Handy–Bessis bounds for a planar rotor in the potential −8 cos 2φ + 3 sin 3φ

A planar rotor has H = n² + V in units of its rotational constant, with V = −8 cos 2φ + 3 sin 3φ and n = −i d/dφ on functions of period 2π. V has local minima of −9.08 at φ ≈ −2.92 and −0.226; a local maximum of 5.00 at φ ≈ 1.57; a local maximum of 11.0 at φ ≈ −1.57. Bound the lowest level, E₀.

Bounds, including derived ones, are rounded outwards (lower ones down, upper ones up). Widths come from the printed numbers, and keep two significant digits.

The lowest state has no node, so cₜ = ∫ψ cos tφ dφ and sₜ = ∫ψ sin tφ dφ are the moments of a positive measure. For a test function h, (H − E)h = R with
  R = −h″ + (−8 cos 2φ + 3 sin 3φ − E)h.
At E = E₀, ∫Rψ dφ = 0. Taking h = cos tφ and sin tφ gives
  −4cₜ₊₂ + [t² − E]cₜ − 4cₜ₋₂ + 1.5sₜ₊₃ − 1.5sₜ₋₃ = 0
  −1.5cₜ₊₃ + 1.5cₜ₋₃ − 4sₜ₊₂ + [t² − E]sₜ − 4sₜ₋₂ = 0
With c₀ = 1, in terms of E, c₁, s₁, c₂, s₂ and c₃,
  s₃ = (E + 8c₂)/3
  c₄ = (−8E + 30s₁ − 6Es₁ − 55c₂)/9
  s₄ = (6c₁ + 2Ec₁ − 3s₂ + 8c₃)/3
  c₅ = (−39c₁ − 16Ec₁ + 48s₂ − 6Es₂ − 64c₃)/9
  s₅ = (72 − 64E + 213s₁ − 48Es₁ − 512c₂ + 18Ec₂)/27

Their Toeplitz matrix must be positive. Where that fails, some h has R > 0, which the integral above forbids at E₀. The table has the best bounds found as more moments are used, each with an exactly checked h. Diagonalization guides the search for E. The interval's width is relative to the first excitation energy, E₁ − E₀ ≈ 0.0201.

moments up to | matrix size | E₀ | width | seconds
harmonic 4 | 5 | [−8.930, 5.520] | 720 | 0.03
harmonic 6 | 7 | [−6.655, 0.110] | 340 | 0.03
harmonic 8 | 9 | [−5.047, −4.343] | 35 | 0.04
harmonic 10 | 11 | [−4.794, −4.687] | 5.3 | 0.06
harmonic 12 | 13 | [−4.754, −4.731] | 1.1 | 0.09
harmonic 14 | 15 | [−4.7437, −4.7419] | 0.090 | 0.1
harmonic 16 | 17 | [−4.742835, −4.742783] | 0.0026 | 0.2
harmonic 20 | 21 | [−4.74280906, −4.74280887] | 9.5×10⁻⁶ | 0.4

E₀ is concave in the coefficient of sin 3φ in V, with slope ⟨sin 3φ⟩. The same method gives E₀ ≥ −4.68546552 at 2.8 and E₀ ≥ −4.80344986 at 3.2. The chords to E₀ ≤ −4.74280887 at 3 put ⟨sin 3φ⟩ in [−0.304, −0.286], and diagonalization gives −0.295.

Let E* be the lowest level for V = −4 cos 2φ + 3 sin 3φ. With test functions h,
  R = −h″ + (−4 cos 2φ + 3 sin 3φ − E)h
  −2cₜ₊₂ + [t² − E]cₜ − 2cₜ₋₂ + 1.5sₜ₊₃ − 1.5sₜ₋₃ = 0
  −1.5cₜ₊₃ + 1.5cₜ₋₃ − 2sₜ₊₂ + [t² − E]sₜ − 2sₜ₋₂ = 0
  s₃ = (E + 4c₂)/3
  c₄ = (−4E + 18s₁ − 6Es₁ − 7c₂)/9
  s₄ = (2c₁ + 2Ec₁ − 3s₂ + 4c₃)/3
Moments up to harmonic 20 put E* in [−2.081546380, −2.081546332], and E* − E₀ in [2.661262490, 2.661262728].